Sums of squares for a spin-½ chain with XX, XZ and ZX terms

Each site n ∈ ℤ has a spin ½, with Pauli matrices Xₙ, Yₙ, Zₙ, and

H = Σₙ [−XₙXₙ₊₁ − 0.5 (XₙZₙ₊₁ + ZₙXₙ₊₁)].

Bound the ground-state energy per site, e, by writing H as a constant plus squares.

Bounds are rounded outwards (lower ones down, upper ones up). Gaps come from the printed numbers.

Term by term, e ≥ −2. Anticommuting terms do better, with a term shared among its translates where that helps: (−0.25X₁Z₂ − 0.25X₂Z₃)² = 0.125 and (−X₁X₂ − 0.25Z₁X₂ − 0.25Z₂X₃)² = 1.125, so e ≥ −√0.125 − √1.125 ≥ −1.415.

A square A†A has a nonnegative mean, and a Pauli string's lies in [−1, 1]. Write ≃ for equality once summed over translates.
A = 5 − 2X₁Z₂ − 4X₂X₃ − 2X₂Z₃ has A†A = 49 − 20X₁Z₂ − 40X₂X₃ − 20X₂Z₃ ≃ 49 − 40X₁X₂ − 40X₁Z₂.
B = 5 − 4X₁X₂ − 2Z₁X₂ − 2Z₂X₃ has B†B = 49 − 40X₁X₂ − 20Z₁X₂ − 20Z₂X₃ ≃ 49 − 40X₁X₂ − 40Z₁X₂.
The summand of H is then ≃ 0.0125 A†A + 0.0125 B†B − 1.225, so e ≥ −1.225.

Matrix-product states of bond dimension χ give e ≤ −1.215990 (χ = 2) and −1.216006 (χ = 4 to 32). From its unrounded means, the best has ⟨A†A⟩ = 0.36 and ⟨B†B⟩ = 0.36. With their weights these contribute 0.00450 + 0.00450 = 0.00900, which up to rounding is its excess over −1.225. The best product state found has −1.207107, which puts the correlation energy at about 0.008899. Gaps to −1.216006 below are fractions of that.

A semidefinite program finds the best squares built from all strings, of limited length, in a window of sites, with leftover terms of H bounded by their size:

most factors | most sites spanned | window | strings | e ≥ | gap | time
1 | 1 | 4 | 13 | −1.415 | 22× | 0.02 s
1 | 1 | 12 | 37 | −1.415 | 22× | 0.03 s
2 | 2 | 4 | 40 | −1.2248 | 99% | 0.03 s
2 | 2 | 10 | 112 | −1.2191 | 35% | 0.1 s
2 | 3 | 6 | 100 | −1.2192 | 36% | 0.1 s
3 | 3 | 4 | 112 | −1.2248 | 99% | 0.08 s
3 | 3 | 6 | 208 | −1.21677 | 8.6% | 0.6 s
2 | 3 | 10 | 184 | −1.2186 | 29% | 0.7 s
3 | 3 | 8 | 304 | −1.216088 | 0.92% | 4 s
3 | 4 | 6 | 397 | −1.21677 | 8.6% | 2 s

So −1.216088 ≤ e ≤ −1.216006. The lower bound comes from the row (3, 3, 8), by a separate certificate that is not printed.

uncertified mean | best row's optimum | trial state
XₙXₙ₊₁ | 0.834 | 0.835
XₙZₙ₊₁ | 0.382 | 0.381
ZₙXₙ₊₁ | 0.382 | 0.381